Ten spin-½ electrons on Haldane's sphere at 2l = 8 with V₀ repulsion, total spin 0

N = 10 spin-½ electrons share the 9 orbitals of one Landau level on a sphere, a finite shell with l = 4. That is one flux quantum below the value 2l = N − 1 of the ferromagnetic ν = 1 state. With n_m the number of pairs of angular momentum 2l − m (spin triplets for odd m, singlets otherwise), and Haldane's pseudopotentials V_m as coefficients,
H = n₀.
Bound the lowest energy E with total spin S = 0.

Bounds are rounded outwards (lower ones down, upper ones up), and the certificate's constant down. Gaps come from the printed numbers.

The 9 numbers n_m ≥ 0 sum to 45, of which S(S + 1)/2 + 3N(N − 2)/8 = 30 are triplets. Spread evenly over the pair states they give 5.6667, the mean energy of all 5,292 states with S = S_z = 0. The best S = 0 vector in 1,070 occupation states (0.1 s) gives E ≤ 1.8889. Gaps to the upper bound are given as shares of the 3.7778 gained below that mean.

Minimizing ⟨H⟩ over mean n_m, under conditions that every state obeys, bounds E from below. The rank-k density multipole has the square G_k = 10 + 2 Σ R_k(m) n_m ≥ 0, where the 6j symbol in R_k(m) = 9(−1)^m{4 4 8−m; 4 4 k} makes it a polynomial in x = (8 − m)(9 − m)/40 − 1: R₁ = x, R₂ = (120 x² + 3 x − 40)/77. The spin density gives G′_k = 30 + 2 (Σ_triplet − 3 Σ_singlet) R_k n_m ≥ 0. The eight holes form h_m = n_m − (1/9) w_m ≥ 0 pairs in a channel of w_m states, so n₀ ≥ 17/9, n₁ ≥ 5, n₂ ≥ 13/9 and so on.
The G_k with k ≤ 3 leave the bound at the trivial 0.
With G₁, …, G₄ alone, the minimum 0.7437 has n₀ ≈ 0.74375, n₁ ≈ 18.96, n₃ ≈ 7.32, n₄ ≈ 12.88, n₇ ≈ 3.72 and n₈ ≈ 1.37, where R₄ ≈ 0.098, −0.392, 0.290, −0.233, 0.500, 1.000 and G₁ = G₂ = G₃ = G₄ = 0.
With G₁, …, G₅ alone, the minimum 1.0191 has n₀ ≈ 1.01917, n₁ = 694/39, n₂ ≈ 0.438, n₃ = 476/39, n₄ ≈ 4.82, n₆ ≈ 8.21 and n₈ = 14/27, where R₅ ≈ 0.028, −0.182, 0.421, −0.295, −0.290, 0.432, −1.000 and G₁ = G₂ = G₃ = G₄ = G₅ = 0.
With G₁, …, G₆ alone, the minimum 1.0606 has n₀ = 35/33, n₁ ≈ 17.46, n₂ = 50/33, n₃ ≈ 10.66, n₄ = 170/33, n₅ ≈ 1.89, n₆ = 610/99 and n₈ = 10/9, where R₆ ≈ 0.006, −0.053, 0.210, −0.421, 0.360, 0.155, −0.514, 1.000 and G₁ = G₂ = G₃ = G₄ = G₅ = G₆ = 0.
Each row gives the bound, and the multipole that its minimum violates most (relative to its constant term), both from unrounded n_m.
conditions | E ≥ | gap | worst multipole | time
G_k, k ≤ 3 | 0.0000 | 50% | G₄ = −16 | <1 ms
G_k, k ≤ 4 | 0.7437 | 30% | G₅ = −13 | <1 ms
G_k, k ≤ 5 | 1.0191 | 23% | G′₂ = −18 | <1 ms
G_k, k ≤ 6 | 1.0606 | 22% | G′₂ = −9.1 | 1 ms
all G_k, G′_k | 1.0643 | 22% | all ≥ 0 | 2 ms
+ holes | 1.8888 | 0.0026% | all ≥ 0 | 4 ms

A rounded certificate for the full linear program subtracts
h₀
from H, leaving the constant 1.888888 and pair energies ≥ 0.000000. So E ≥ 0 + 1.888888 ≥ 1.8888.

In all, 1.8888 ≤ E ≤ 1.8889.

The mean n_m at each optimum, and the structure factor from all the unrounded n_m (uncertified):
m | x | spread evenly | linear program | best trial
0 | 0.80 | 5.67 | 1.89 | 1.89
1 | 0.40 | 12.50 | 14.47 | 15.16
2 | 0.05 | 4.33 | 4.12 | 4.24
3 | −0.25 | 9.17 | 12.05 | 8.88
4 | −0.50 | 3.00 | 3.19 | 4.70
5 | −0.70 | 5.83 | 2.48 | 4.43
6 | −0.85 | 1.67 | 3.90 | 3.40
7 | −0.95 | 2.50 | 1.00 | 1.54
8 | −1.00 | 0.33 | 1.89 | 0.77
G_k/10 for k = 1, …, 8, linear program: 0, 0, 0, 0.88, 0, 0.28, 0.48, 1.49.
Best trial: 0.00, 0.07, 0.13, 0.24, 0.36, 0.54, 0.75, 1.07.

The same conditions, spin by spin, put each of S = 0, 1, 2, 3 and 4 between 1.8888 and 1.8889.
No spin is excluded for the ground state. A Zeeman term −B S_z forces S = 4 when B > 0.0001.